Can H₆⁵⁺ as a piece of the simple cubic lattice hold together at any size?

Nuclei 1–6, each of charge 1, are fixed at (0,0,0), (0,1,0), (0,1,1), (1,0,0), (1,0,1) and (1,1,1), in units of a. An electron in ℝ³, at distances r₁, …, r₆ from them, has H = −½Δ − 1/r₁ − … − 1/r₆ in atomic units. Does its ground energy E(a), plus the nuclear repulsion, ever fall below hydrogen's −0.5? If the charges are multiplied by t, below which t* does some size fall under the scaled atom's −0.5t²?

Bounds are rounded outwards (lower ones down, upper ones up), with coefficients of −1/a² rounded up and sizes after "up to" rounded down. The gap comes from the printed bounds.

The point group D₃d makes all 6 sites equivalent. The repulsion is u/a with u = 6/1 + 6/1.41 + 3/1.73, which with exact distances is between 11.9 and 12.0. So H₆⁵⁺ can be bound only where B = a(−0.5 − E) exceeds u.

Large a. For any vector field F, ‖∇ψ + Fψ‖² ≥ 0 shows that E is above the least value of W = potential + ½div F − ½F². Take F radial, of size Z(1 − r²/(0.5a)²), within 0.5a of each nucleus Z, and zero elsewhere. There the other charges Z′, at distances xa, attract by at most Φ/a + Gr/a², with Φ = Σ Z′/x and G = Σ Z′/(x(x − 0.5)). So W ≥ −Z²/2 − Φ/a − Gr/a² + (Z²r²/2 − 2Zr)/(0.5a)². Minimizing over r leaves −Z²/2 − Φ/a − (2 + 0.25G/Z)²/(0.5a²). Outside, W is harmonic, and it jumps up on leaving a sphere, so it is no lower. With exact distances and Φ and G rounded up, E is above this:
site 1: Φ = 2/1 + 2/1.41 + 1/1.73 ≈ 4 and G = 2/(1×0.5) + 2/(1.41×0.914) + 1/(1.73×1.23) ≈ 6.02, giving −0.5 − 4/a − 24.6/a².

Small a. E rises with a (Lieb–Simon) from the united atom's −18, so B ≤ u up to a = 11.9/17.5 ≥ 0.68. Birman–Schwinger floors carry that on. They keep 2 shells of Sturmians a site, and overstate the attraction by giving all later shells the next one's strength, 1/3:
E(0.68) ≥ −6.66 covers a ≤ 11.9/6.16, so up to 1.9.
E(1.9) ≥ −3.77 covers a ≤ 11.9/3.27, so up to 3.6.
From 3.6 on, the large-a formula gives B ≤ 10.9 ≤ 11.9. So no size of this H₆⁵⁺ is bound. With 1 shell the steps only get to 2.1. It takes 2 steps with 2 shells (20 ms) and 2 steps with 3 shells (20 ms).

Charges times t, at size a/t, have t² times the energy and t³ times the repulsion, so t* = sup B/u. (Below it the cluster beats one atom and bare nuclei, though it may still break up in other ways.) The floors below use 17 shells, or where starred Neumann bracketing with a sphere around each nucleus. Between rows E rises, and a²E lies above its chord, being a minimum of functions linear in a. That gives a ceiling on B throughout the stretch from the row before. The last column, from Gaussians, is uncertified.
a | E ≥ | B ≤ | B ≤, throughout | B ≈
0.5 | −7.955 | 3.73 | 3.98 | 3.73
1 | −4.996 | 4.50 | 4.50 | 4.50
1.5 | −3.672 | 4.76 | 4.76 | 4.76
2 | −2.918 | 4.84 | 4.84 | 4.83
2.5 | −2.430 | 4.83 | 4.85 | 4.82
3 | −2.089 | 4.77 | 4.83 | 4.76
4 | −1.648 | 4.60 | 4.77 | 4.58
5 | −1.382 | 4.41 | 4.60 | 4.38
6 | −1.213 | 4.28 | 4.41 | 4.22
8 | −1.028 | 4.23 | 4.33 | 4.06
10 | −0.9362 | 4.37 | 4.38 | 4.01
12 | −0.8850 | 4.62 | 4.62 | 4.00
15 | −0.8452 | 5.18 | 5.18 | 4.00
20 | −0.7600* | 5.20 | 5.37 | 3.99
Beyond 20, the large-a formula gives B ≤ 5.23. At a = 2 a Sturmian trial function has E ≤ −2.915, so B reaches 4.83. The ceiling 5.37 comes from 15 ≤ a ≤ 20, where B is really about 3.99, so most of the slack there is in the floors. So 4.83/12 ≤ t* ≤ 5.37/11.9, or t* is in [0.402, 0.452], a gap of 12% of the lower end.